Ground state of 31 particles with the Riesz repulsion 1/r² in a 2D harmonic trap

31 identical classical particles move in 2 dimensions, each with the energy U = ρ²/2 at distance ρ from the centre. Each of the 465 pairs adds v = 1/r², with r the straight-line distance. Enclose the lowest energy E₀ over all configurations.

Bounds are rounded outwards (lower ones down, upper ones up). Gaps come from the printed bounds.

The tangent in r² at r = 2.81 gives v ≥ 0.25328 − 0.016039r² (rounded outwards). As Σ_pairs r² ≤ 31 Σρ², each particle is left with U − 0.497209ρ² ≥ 0, and E₀ ≥ 117.7. A regular 31-gon at ρ = 2.99 has the distances 0.605, 1.204, 1.79, 2.358, 2.902, 3.416, 3.895, 4.334, 4.729, 5.075, 5.369, 5.608, 5.789, 5.911, 5.972. Unrounded, they give v = 2.73, 0.690, 0.312, 0.180, 0.119, 0.0857, 0.0659, 0.0532, 0.0447, 0.0388, 0.0347, 0.0318, 0.0298, 0.0286, 0.0280, with U = 4.4701, so E₀ ≤ 277.3.

The best of 600 numerical descents (5 mirror lines), with its particles grouped by ρ, and with distances and energies from the unrounded positions:
particles | ρ | azimuths φ (°) | nearest r | ΣU | Σv within
1 | 0 | – | 1.032 | 0 | 0
5 | 1.032 | 24 96 168 240 312 | 1.032 | 2.66 | 4.70
5 | 1.829 | 60 132 204 276 348 | 1.164 | 8.36 | 1.49
5 | 2.084 | 24 96 168 240 312 | 1.052 | 10.86 | 1.15
10 | 2.982 | 0 48 72 120 144 192 216 264 288 336 | 1.249 | 44.47 | 5.77
5 | 3.24 | 24 96 168 240 312 | 1.156 | 26.24 | 0.48
Pairs between rows add 79.00. The total, verified and rounded up, gives E₀ ≤ 185.18.

Let K(x, x′) = Σ_m K_m(ρ, ρ′) cos m(φ − φ′). If each K_m is a positive semidefinite form in a few functions of ρ, then Σ_ij K, with i = j included, is a sum of squares. Subtracting it and sharing the one-body terms among the pairs gives E₀ ≥ 465 min [v − 2K(x, x′) + W(x) + W(x′)] with W = [U − K(x, x)]/30. With functions adapted to the trial configuration above, a semidefinite program picks K at sampled positions, and the minimum is then bounded rigorously on small cells, and far out by the growth of U. Its dual, the relaxed optimum, is a pair distribution that no configuration need have. The table gives its (uncertified) particle count and mean ρ in zones cut midway between the rows above, omitting zones with under 0.01 and merging neighbours whose means nearly coincide. Gaps are relative to 31a|v′(a)| = 46.1, with a = 1.16 the median nearest distance.
functions for m = 0, 1, … | relaxed optimum | lower bound | gap | seconds
4 2 2 1 1 1 | 2.92 at 0.37, 2.2 at 0.91, 2.39 at 1.85, 17.21 at 2.09, 4.51 at 2.77, 1.77 at 3.86 | 157.6 | 60% | 7.0
5 3 3 2 2 2 1 1 1 | 0.24 at 0.21, 8.08 at 1.04, 3.37 at 1.68, 0.36 at 2.39, 17.62 at 2.67, 1.33 at 3.82 | 172.1 | 28% | 7.8
7 5 4 4 4 3 3 2 2 1 1 1 1 | 0.5 at 0.39, 4.33 at 0.89, 7.64 at 1.68, 3.9 at 2.3, 8.88 at 2.82, 5.75 at 3.27 | 182.14 | 6.6% | 9.6
9 7 7 6 6 5 5 4 4 4 3 3 2 2 2 1 1 1 1 | 0.97 at 0.08, 5.65 at 1.08, 10.29 at 2.03, 14.09 at 3.1 | 184.61 | 1.2% | 21
11 9 9 8 8 8 7 7 6 6 5 5 4 4 4 3 3 3 2 2 2 1 1 1 | 0.94 at 0.07, 5.45 at 1.07, 2.54 at 1.83, 8.16 at 2.09, 13.91 at 3.11 | 184.77 | 0.89% | 63

A harmonic costs nothing on a thin ring where its own sum vanishes. On the trial's largest row, the unrounded angles give Σ_ij cos m(φ − φ′) = 0, 0, 0, 0, 24.36, 0, 0, 0, 0, 26.29, 0, 0, 0, 0 for m = 1 to 14. Of the best kernel's gap of 0.41 (with shares from unrounded values), 15% is the trial's Σ_ij K, led by m = 0 (9%). Passing from sampled positions to whole cells loses 50%, and the rest is pairs above the minimum.

The number n of particles with ρ < 3.125 is 26 in the trial and 22.39 in the best kernel's relaxed optimum. Adding up the table's zones by their means would give 31.00, but the cut runs through a zone. Once n is fixed, pairs with two, one or no particles there can have separate minima. For n = 26 a new kernel gives 325 × 0.39736 + 130 × 0.39747 + 10 × 0.39772 ≥ 184.79. One more kernel is made for n = 0 to 25 together and one for n = 27 to 31 together (63 s in all), and each n takes the best bound from any kernel, the earlier ones included:
n | E, at least
0 | 184.95
1 | 184.94
2 | 184.93
3 to 4 | 184.92
5 | 184.91
6 | 184.90
7 to 8 | 184.89
9 | 184.88
10 to 11 | 184.87
12 to 13 | 184.86
14 | 184.85
15 to 16 | 184.84
17 to 18 | 184.83
19 to 20 | 184.82
21 to 22 | 184.81
23 to 24 | 184.80
25 to 27 | 184.79
28 to 30 | 184.78
31 | 184.77
No value of n is ruled out. In all, 184.77 ≤ E₀ ≤ 185.18, a gap of 0.89% against the tangent's 146%.